Casimir inequalities for the spin-(3/2, ½, ½) Heisenberg diamond chain

Each cell n ∈ ℤ has spins aₙ, bₙ and cₙ of lengths 3/2, ½ and ½ (ħ = 1), and

H = Σₙ [4 (aₙ·bₙ + aₙ·cₙ + bₙ·aₙ₊₁ + cₙ·aₙ₊₁) + 3 bₙ·cₙ].

Bound the ground-state energy per cell, e, in exact rationals by adding angular momenta.

Bounds and percentage ranges are rounded outwards (lower ends down, upper ends up), but a fraction's decimal after ≈ is rounded to the nearest. The gap and percentages come from the printed bounds.

Averaged over n, let x = ⟨aₙ·bₙ + aₙ·cₙ + bₙ·aₙ₊₁ + cₙ·aₙ₊₁⟩/4 and y = ⟨bₙ·cₙ⟩, so that e = 16x + 3y. A block here is two groups of spins, with one coupling inside each and one between them. The pairs in a group of total length A add up to [A(A + 1) − Σs(s + 1)]/2, and groups of lengths A ≥ B have a scalar product in [−B(A + 1), AB]. A block's lowest level, averaged over its images under the lattice's symmetries, is a linear inequality on the means, and a linear program combines these.

Single bonds give x ≥ −5/4 and y ≥ −3/4, so e ≥ −20 − 9/4 = −89/4 = −22.25.

Blocks of three spins:
- b₁·(a₁ + a₂) ≥ −½×(3 + 1), so x ≥ −1 (the last optimum had −5/4).
- With b₁ + c₁ of length 0 or 1, 2 a₁·(b₁ + c₁) + 5 b₁·c₁ is at least 0 − 15/4 = −15/4 or −5 + 5/4 = −15/4, so 4x + 5y ≥ −15/4 (was −35/4).
Then e = (68/5)x + (3/5)(4x + 5y) ≥ −68/5 − 9/4 = −317/20 = −15.85. An optimal point is x = −1, y = 1/20.

Blocks of four spins:
- With b₁ + c₁ of length 0 or 1, (a₁ + a₂)·(b₁ + c₁) + 4 b₁·c₁ is at least 0 − 3 = −3 or −4 + 1 = −3, so x + y ≥ −3/4 (was −19/20).
Then e = 13x + 3(x + y) ≥ −13 − 9/4 = −61/4 = −15.25. An optimal point is x = −1, y = 1/4. Such blocks of five or six gain nothing in x and y alone.

All two-group blocks of up to six among seven consecutive spins (ordered a₁, b₁, c₁, a₂, …), with 9 unknowns, stay at −61/4.

From above, take products of blocks in which two groups at full length are coupled to their least total spin. The projection theorem gives the moments, and a bond between blocks has their product. Periods of 1, 2 and 3 cells were searched.
- Single spins, repeated every cell: point a₁ up and b₁, c₁ down. Then x = −3/4 and y = 1/4, so e ≤ −45/4 = −11.25.
- Pairs: nothing lower was found.
- Up to five spins, repeated every two cells: couple a₂ + a₃ (spin 3) with b₂ + c₂ (spin 1) to total spin 2, pointing up, so that, for example, ⟨a₂·b₂⟩ = −1, ⟨aᶻ₂⟩ = 4/3 and ⟨bᶻ₂⟩ = −1/3; point b₁, c₁ down. Then x = (−4×2/3 − 4×1)/8 = −5/6 and y = 1/4, so e ≤ −151/12 ≈ −12.5833.

Numerically, locally translation-invariant density matrices on 9 spins certify e ≥ −14.845 (2 s for the best cluster tried), and a matrix-product state of bond dimension 32 certifies e ≤ −14.697 (0.6 s). The gap between the rational bounds −61/4 and −151/12 is 2.67, about 18% of |e| ≈ 14.697. By the numerical bounds, the rational lower bound's own error is 15 to 21% of that gap.

The matrix-product state has x = −0.9655 and y = 0.2500 (uncertified). Its excess over −61/4, which includes its own error, is the sum of each inequality's slack times its multiplier:

inequality | slack | multiplier | product
x ≥ −1 | 0.0345 | 13 | 0.4485
x + y ≥ −3/4 | 0.0345 | 3 | 0.1035

These products, from the rounded means, add up to 0.5520.